Four spinless fermions in a tilted box with a barrier, in one dimension

Four spinless fermions (ħ = m = 1) move in the continuum between hard walls at x = ±3, in the potential v(x) = 0.2x + 4χ[0.5, 1.5], where χ is 1 on its interval and 0 elsewhere. They have the Rydberg-dressed repulsion w(r) = 0.5/[1 + (r/2)⁶]. E is the lowest level, and E′ the second level.

Bounds, including those on one-particle levels, are rounded outwards (lower ones down, upper ones up). Tabulated gaps come from the printed numbers.

The lowest one-particle levels are:
orbital | free wavenumber | energy to first order in v | certified at least
1 | (1/6)π | 0.137 + 0.985 | 0.098
2 | (1/3)π | 0.548 + 0.942 | 1.108
3 | (1/2)π | 1.234 + 0.242 | 1.802
4 | (2/3)π | 2.193 + 0.804 | 2.718
5 | (5/6)π | 3.427 + 0.730 | 4.656
6 | π | 4.935 + 0.667 | 5.623
Dropping w gives E ≥ 0.098 + 1.108 + 1.802 + 2.718 = 5.726.

A preliminary trial state gives E ≤ 7.17. Bazley's inequality w ≥ P[P(w + c)⁻¹P]⁻¹P − c holds for any projection P and shift c > 0. If P keeps the orbital products with energy under the cutoff 7.17 + 6c, all others stay at or above 7.17, and a finite matrix gives the bound. Projected singly, the pairs in the orbitals (1,2,3,4), even or odd under exchange, would trade means for harmonic means:
pair | number | ⟨w⟩ | 1/⟨1/(w + 0.05)⟩ − 0.05
(1,2) odd | 1 | 0.428 − 0.051 ≈ 0.377 | 0.302
(1,3) odd | 1 | 0.067 − 0.0003 ≈ 0.067 | 0.032
(1,4) odd | 1 | 0.410 + 0.012 ≈ 0.422 | 0.348
(2,3) odd | 1 | 0.133 − 0.006 ≈ 0.127 | 0.047
(2,4) odd | 1 | 0.377 − 0.068 ≈ 0.309 | 0.186
(3,4) odd | 1 | 0.151 − 0.007 ≈ 0.144 | 0.047
First order is about 5.726 + 0.377 + 0.067 + 0.422 + 0.127 + 0.309 + 0.144 ≈ 7.172. The cutoff 7.47 keeps one state and gives 6.881. The best trial state's main configurations in the first eight orbitals have these uncertified weights.
orbitals | energy | in that matrix's lowest state | in the best trial state
(1,2,3,4) | 0.098 + 1.108 + 1.802 + 2.718 = 5.726 | 1.0000 | 0.9961
(1,2,4,5) | 0.098 + 1.108 + 2.718 + 4.656 = 8.580 | left out | 0.0012
(1,3,4,5) | 0.098 + 1.802 + 2.718 + 4.656 = 9.274 | left out | 0.0008
(1,2,3,6) | 0.098 + 1.108 + 1.802 + 5.623 = 8.631 | left out | 0.0006
(1,2,4,6) | 0.098 + 1.108 + 2.718 + 5.623 = 9.547 | left out | 0.0006
(1,2,3,5) | 0.098 + 1.108 + 1.802 + 4.656 = 7.664 | left out | 0.0004
all others | – | under 0.0005 | 0.0003

Rayleigh–Ritz gives upper bounds, and gaps are relative to w's effect, 1.44.
c | cutoff | states | lower | upper | gap | time
0.05 | 7.47 | 1 | 6.88 | 7.18 | 21% | 40 ms
0.3 | 8.97 | 4 | 7.109 | 7.169 | 4.2% | 50 ms
0.7 | 11.37 | 10 | 7.1563 | 7.1623 | 0.42% | 50 ms
1.5 | 16.17 | 36 | 7.1602 | 7.1618 | 0.11% | 70 ms
3 | 25.17 | 135 | 7.16125 | 7.16163 | 0.026% | 0.10 s
7 | 49.17 | 784 | 7.16130 | 7.16162 | 0.022% | 0.60 s
So 7.16130 ≤ E ≤ 7.16162. Even without w, the enclosures of the orbital energies would leave a gap of 0.00033. The trial state has ⟨Σw⟩ ≈ 1.42 and largest natural occupations 1.000, 1.000, 1.000, 1.000.

The same method encloses the other states.
state | bound without w | main orbitals and weight | lower | upper | minus E
second level | 7.664 | (1,2,3,5), 98% | 9.10780 | 9.10820 | [1.94618, 1.94690]
third level | 8.580 | (1,2,3,6), 98% | 9.98471 | 9.98515 | [2.82309, 2.82385]

Other repulsions give:
w | E | E′ − E
0.05/[1 + (r/2)⁶] | [5.87217, 5.87251] | [1.93913, 1.93988]
0.125/[1 + (r/2)⁶] | [6.08850, 6.08883] | [1.94192, 1.94265]
0.25/[1 + (r/2)⁶] | [6.44770, 6.44803] | [1.94512, 1.94585]
0.75/[1 + (r/2)⁶] | [7.86879, 7.86912] | [1.93989, 1.94063]